The vorticity at which a superconducting disc nucleates in a non-uniform field

The linearized Ginzburg–Landau operator H = (−i∇ − A)² acts on the continuum disc r < 1, with ∂ψ/∂r = 0 at r = 1. The field is B = 6 − 8r², plus a line of 0.25 flux quanta at the centre, where ψ vanishes, so A_φ = 0.25/r + 3r − 2r³. Which angular factor e^(imφ) has the lowest level E, and what is E?

Bounds are rounded outwards (lower ones down, upper ones up). Gaps come from the printed numbers.

The enclosed flux is Φ = 0.25 + 3r² − 2r⁴ quanta, and sector m has the potential (m − Φ)²/r². Since 0.25 ≤ Φ ≤ 1.375, any m < 0 or m > 2 has a higher potential everywhere than the nearer of those two, and can't be lowest. Put x = r² and write the radial function as r^|m − 0.25| f(x). For f > 0 obeying the boundary conditions, a sector's lowest level lies within the range of Hf/f (Barta). When its numerator and denominator are expanded in x^j(1 − x)^(n − j), with n the larger degree, Hf/f is a weighted mean of the ratios of their coefficients. Numerical solutions suggest separating the sectors at 2.3.

m = 1: Hf = [−8x f″ − 14f′ − (9 − 24x + 24x² − 8x³)f]/2, with f′(1) = −(3/8)f(1).
  f = 11 − 3x, f′ = −3,
  Hf/f = (−57 + 291x − 336x² + 160x³ − 24x⁴)/(22 − 6x).
The ratios are −57/22 ≈ −2.59, 63/82 ≈ 0.77, 195/114 ≈ 1.71, 133/70 ≈ 1.90, 34/16 ≈ 2.13, all below 2.3.

m = 0: Hf = [−8x f″ − 10f′ + (3 + 16x − 24x² + 8x³)f]/2, with f′(1) = −(1/8)f(1).
  f = 9 − 2x + 2x² − x³, f′ = −2 + 4x − 3x²,
  Hf/f = (47 + 66x − 164x² + 149x³ − 80x⁴ + 40x⁵ − 8x⁶)/(18 − 4x + 4x² − 2x³).
The ratios are 47/18 ≈ 2.61, 348/104 ≈ 3.35, 871/254 ≈ 3.43, 1093/334 ≈ 3.27, 748/248 ≈ 3.02, 283/98 ≈ 2.89, 50/16 ≈ 3.13, all above 2.3.

m = 2: Hf = [−8x f″ − 22f′ − (21 − 32x + 24x² − 8x³)f]/2, with f′(1) = −(7/8)f(1).
  f = 22 − 26x + 19x² − 9x³ + 2x⁴, f′ = −26 + 38x − 27x² + 8x³,
  Hf/f = (110 + 110x − 733x² + 1229x³ − 994x⁴ + 432x⁵ − 120x⁶ + 16x⁷)/(44 − 52x + 38x² − 18x³ + 4x⁴).
The ratios are 110/44 ≈ 2.50, 880/256 ≈ 3.44, 2237/650 ≈ 3.44, 3064/932 ≈ 3.29, 2642/812 ≈ 3.25, 1454/428 ≈ 3.40, 443/126 ≈ 3.52, 50/16 ≈ 3.13, all above 2.3.

So the ground state has m = 1. Polynomials fitted to flatten Hf/f about the numerical energies, checked exactly, for it and for m = 0, which lies about 1.96 higher:
degree | E ≥ | E ≤ | m = 0 level ≥ | ≤ | E's gap/splitting | seconds
3 | 0.80 | 1.44 | 2.94 | 3.27 | 0.33 | 0.01
4 | 1.097 | 1.195 | 3.095 | 3.118 | 0.050 | 0.01
6 | 1.1475 | 1.1501 | 3.1066 | 3.1080 | 0.0013 | 0.02
8 | 1.148801 | 1.148834 | 3.107320 | 3.107332 | 1.7e-5 | 0.03
11 | 1.148817578 | 1.148817611 | 3.107326274 | 3.107326286 | 1.7e-8 | 0.05

The candidate sectors' lowest levels are about 3.107 (m = 0), 1.149 (m = 1) and 3.310 (m = 2).

The lowest sector as B is scaled, with the flux line fixed:
factor | m | lower | upper
0.3 | 0 | 1.0201 | 1.0202
0.55 | 1 | 1.2736 | 1.2737
0.85 | 1 | 1.1199 | 1.1200
1 | 1 | 1.1488 | 1.1489
1.1 | 1 | 1.2069 | 1.2070
So E is lower at factor 0.85 than at 0.55, although the field is stronger.